H₄³⁺ as an irregular planar cluster, lowest π state: a lower bound from the local energy of a combination of Slater functions

An electron moves around these fixed nuclei, with positions (x, y, z) in bohr:
  1: charge 1 at (−1.4, −0.3, 0)
  2: charge 1 at (0.4, −0.9, 0)
  3: charge 1 at (−0.4, 1, 0)
  4: charge 1 at (1.5, 0.2, 0)
E is the lowest level that is odd in z. In atomic units, without the constant repulsion between the nuclei, H = −∇²/2 + V, where V is the sum over the nuclei of −(charge)/(distance from the nucleus). The lowest such state is χ = z times a positive function, as it has no nodes beyond those that its symmetry forces. Since ∇²χ = 0, ∇²(χf) = χΔf, where Δf = ∇²f + 2∇χ·∇f/χ.
A variational calculation with many Gaussians gives E ≈ −1.2533 (computed). The task is to prove a lower bound without a basis set.

Terms that are alike share a coefficient, and are written as sums:
  Σ is over all the nuclei
  Σ_C is over nucleus 3
  Σ_M is over the pair (1, 2), 1.9 apart
  Σ_N is over the pair (2, 3), 2.1 apart
  Σ_U is over the triple (2, 3, 4)
Inside a sum, a, b and d are the electron's distances from the first, second and third nucleus. So |∇a| = 1 and Δa = 4/a, and c = ∇a·∇b is the cosine of the angle between the directions to the two nuclei. Also r² = x² + y² + z².

For a positive function P, which may have cusps but no kink across a surface, the local energy of φ = χP is
  W = Hφ/φ = V − ΔP/(2P).
For any state ψ of this symmetry, integration by parts gives ⟨ψ|H − W|ψ⟩ = ∫|∇ψ − ψ∇φ/φ|²/2 ≥ 0, so E ≥ inf W (Barta's inequality). If P is a linear combination of fixed functions, W ≥ a given bound is one linear constraint on the coefficients for each point, so the best bound comes from linear programs, and needs no integrals. Only a few constraints are active. Adding a multiple of f to P changes W at the rate ((V − W)f − Δf/2)/P. The sum of these rates, weighted by the active constraints' Lagrange multipliers, is the rate at which the best bound starts to change, so it gives the coefficient's sign. The exception is an f that outgrows P far away, as a negative coefficient would then make P negative. Limits are for ε → 0⁺. Where W diverges, the constraint is that its leading coefficient is not negative, and the rates are those of that coefficient. The rates use the printed coefficients. Multipliers and optimized values are only computed. The multipliers add up to 1, apart from those where W diverges, and negligible ones are left out. “Proved” means that P > 0 and W ≥ the bound were verified for all configurations by interval arithmetic on boxes, with 1/r as a coordinate far away, and with each pole bounded through its coefficient. Proved bounds are rounded down, and the gaps and their percentages come from the bounds and E as printed.

Far away, W tends to −k²/2 if P falls off as exp(−kr), so the bound can only approach E if k ≤ √(−2E) ≈ 1.58. Start with equal orbitals on all the nuclei, P = Σ(exp(−1.5a)). At a nucleus, W has a pole with coefficient 3/P minus the charge. For one nucleus of each kind:
  nucleus 1: P ≈ 1.156, coefficient 1.595
  nucleus 2: P ≈ 1.200, coefficient 1.500
  nucleus 3: P ≈ 1.176, coefficient 1.551
  nucleus 4: P ≈ 1.154, coefficient 1.600
No pole is negative, and E ≥ −1.81 is proved, which leaves a gap of 0.56 to the computed E. W is lowest at (0, 0, 0), 0.98 from nucleus 2, which is constraint (1).

Each new term comes from a scan of simple ones, with exponents and constants sized from the variational calculation. Every candidate in turn is added, with all the coefficients roughly optimized, and is set aside if that fails or makes them very large. One of the rest is picked by how close its bound comes to the computed E, with a penalty for a long formula. The other candidates shown are sampled afterwards, favouring those that gain, but leaving out any that beat it or nearly tie. Pairs of the candidates shown are tried too, though some may be skipped. A pair is kept only if it looks clearly better than those tried that include the term picked and have no tiny coefficient. The search also tries dropping a term that it added earlier. These tries are reported only when they are adopted.

Round 1. About 180 candidates are tried for a term βf, including these:
  f = exp(−1.5√(3 + r²)), Δf = (2.25r²/(3 + r²) + 1.5r²/((3 + r²)√(3 + r²)) − 7.5/√(3 + r²)) exp(−1.5√(3 + r²)).
  f = Σ_N(exp(−1.2a − 0.3b)), Δf = Σ_N((−4.8/a − 1.2/b + 0.09(17 + 8c)) exp(−1.2a − 0.3b)).
  f = Σ_N(exp(−0.75a − 0.75b)), Δf = Σ_N((−3/a − 3/b + 1.125 + 1.125c) exp(−0.75a − 0.75b)).
  f = Σ_M((b − a) exp(−1.5b)), Δf = Σ_M((−4/a + 4/b − 9 + 6a/b − 2.25a + 2.25b + 3c) exp(−1.5b)).
With all the coefficients optimized again:
  f | rate at (1) | best β | bound
  exp(−1.5√(3 + r²)) | 0.077 | 8.9 | −1.53
  Σ_N(exp(−1.2a − 0.3b)) | 0.37 | 2.8 | −1.57
  Σ_N(exp(−0.75a − 0.75b)) | 0.47 | 5.2 | −1.39
  Σ_M((b − a) exp(−1.5b)) | 0.35 | 0.29 | −1.77
Keep Σ_N(exp(−0.75a − 0.75b)), so that P = Σ(exp(−1.5a)) + β Σ_N(exp(−0.75a − 0.75b)).
With β = 5, E ≥ −1.394 is proved, which leaves a gap of 0.14.
At the optimum, the active constraint is:
  (1) (0.9, 0.3, 0.9), 1.1 from nucleus 4: multiplier 1

Round 2. About 180 candidates are tried for a term γf, including these:
  f = Σ_C(a² exp(−4a)), Δf = Σ_C((10 − 32a + 16a²) exp(−4a)).
  f = Σ_N((a − b) exp(−1.5a)), Δf = Σ_N((4/a − 4/b − 9 + 6b/a + 2.25a − 2.25b + 3c) exp(−1.5a)).
  f = Σ_U(abd exp(−0.5a − 0.5b − 0.5d)). It outgrows P far away, so γ ≥ 0.
  f = Σ_M(a exp(−1.5b)), Δf = Σ_M((4/a − 6a/b + 2.25a − 3c) exp(−1.5b)). It outgrows P far away, so γ ≥ 0.
  f = Σ_N(exp(−1.5b)/(5 + a)), Δf = Σ_N((−6/(b(5 + a)) + 2.25/(5 + a) − 4/(a(5 + a)²) + 3c/(5 + a)² + 2/(5 + a)³) exp(−1.5b)).
With all the coefficients optimized again:
  f | rate at (1) | best γ | bound
  Σ_C(a² exp(−4a)) | −0.0057 | −3.6 | −1.374
  Σ_N((a − b) exp(−1.5a)) | 0.13 | 0.21 | −1.370
  Σ_U(abd exp(−0.5a − 0.5b − 0.5d)) | −0.61 | no gain (meaning under about 1% of what is left to gain)
  Σ_M(a exp(−1.5b)) | −0.081 | no gain
  Σ_N(exp(−1.5b)/(5 + a)) | −0.0057 | −6.6 | −1.363
Keep Σ_N(exp(−1.5b)/(5 + a)), so that P = Σ(exp(−1.5a)) + β Σ_N(exp(−0.75a − 0.75b)) + γ Σ_N(exp(−1.5b)/(5 + a)).
With γ = −6.6 and β = 6, E ≥ −1.363 is proved, which leaves a gap of 0.11.
At the optimum, the active constraints are:
  (1) (0.9, 1, 0.8), 1.3 from nucleus 4: multiplier 0.86
  (2) (0.9, 1.2, 0), 1.2 from nucleus 4: multiplier 0.14

Round 3. About 180 candidates are tried for a term δf, including these:
  f = Σ_M(exp(−0.75a − 0.75b)/(a + b)), Δf = Σ_M((−3/(a(a + b)) − 3/(b(a + b)) + 1.125(1 + c)/(a + b) − 4/(a(a + b)²) − 4/(b(a + b)²) + 3(1 + c)/(a + b)² + 4(1 + c)/(a + b)³) exp(−0.75a − 0.75b)).
  f = Σ_N(exp(−1.5a)/(2 + b)), Δf = Σ_N((−6/(a(2 + b)) + 2.25/(2 + b) − 4/(b(2 + b)²) + 3c/(2 + b)² + 2/(2 + b)³) exp(−1.5a)).
  f = Σ_M((a − b)² exp(−0.75a − 0.75b)), Δf = Σ_M((8(a − b)/a − 3(a − b)²/a − 8(a − b)/b − 3(a − b)²/b + 4(1 − c) + 1.125(1 + c)(a − b)²) exp(−0.75a − 0.75b)).
  f = Σ_M((b² − a²) exp(−2b)), Δf = Σ_M((8a²/b − 16b − 4a² + 8ac + 4b²) exp(−2b)).
With all the coefficients optimized again:
  f | rates at (1), (2) | weighted sum | best δ | bound
  Σ_M(exp(−0.75a − 0.75b)/(a + b)) | −0.0084, −0.0086 | −0.0084 | no gain
  Σ_N(exp(−1.5a)/(2 + b)) | −0.0097, −0.011 | −0.0099 | −3.7 | −1.336
  Σ_M((a − b)² exp(−0.75a − 0.75b)) | −0.022, −0.022 | −0.022 | no gain
  Σ_M((b² − a²) exp(−2b)) | 0.087, 0.082 | 0.086 | 0.060 | −1.358
Keep Σ_N(exp(−1.5a)/(2 + b)), so that P = Σ(exp(−1.5a)) + β Σ_N(exp(−0.75a − 0.75b)) + γ Σ_N(exp(−1.5b)/(5 + a)) + δ Σ_N(exp(−1.5a)/(2 + b)).
With δ = −3.7, γ = −7 and β = 6, E ≥ −1.338 is proved, which leaves a gap of 0.085.

So far, P = Σ(exp(−1.5a)) + 6 Σ_N(exp(−0.75a − 0.75b)) − 7 Σ_N(exp(−1.5b)/(5 + a)) − 3.7 Σ_N(exp(−1.5a)/(2 + b))
gives E ≥ −1.338. The gap is 6.8% of the binding energy, −E.

The search went further, and tried other values of k. Those steps are left out, as each gained little or was not proved, but they did lead to a better bound. The best one proved is E ≥ −1.333, which leaves a gap of 0.080, and comes from
  P = Σ(exp(−1.5a)) + 6 Σ_N(exp(−0.75a − 0.75b)) − 7 Σ_N(exp(−1.5b)/(5 + a)) − 3.5 Σ_N(exp(−1.5a)/(2 + b)) − Σ_N(exp(−0.75a − 0.75b)/(a + b)).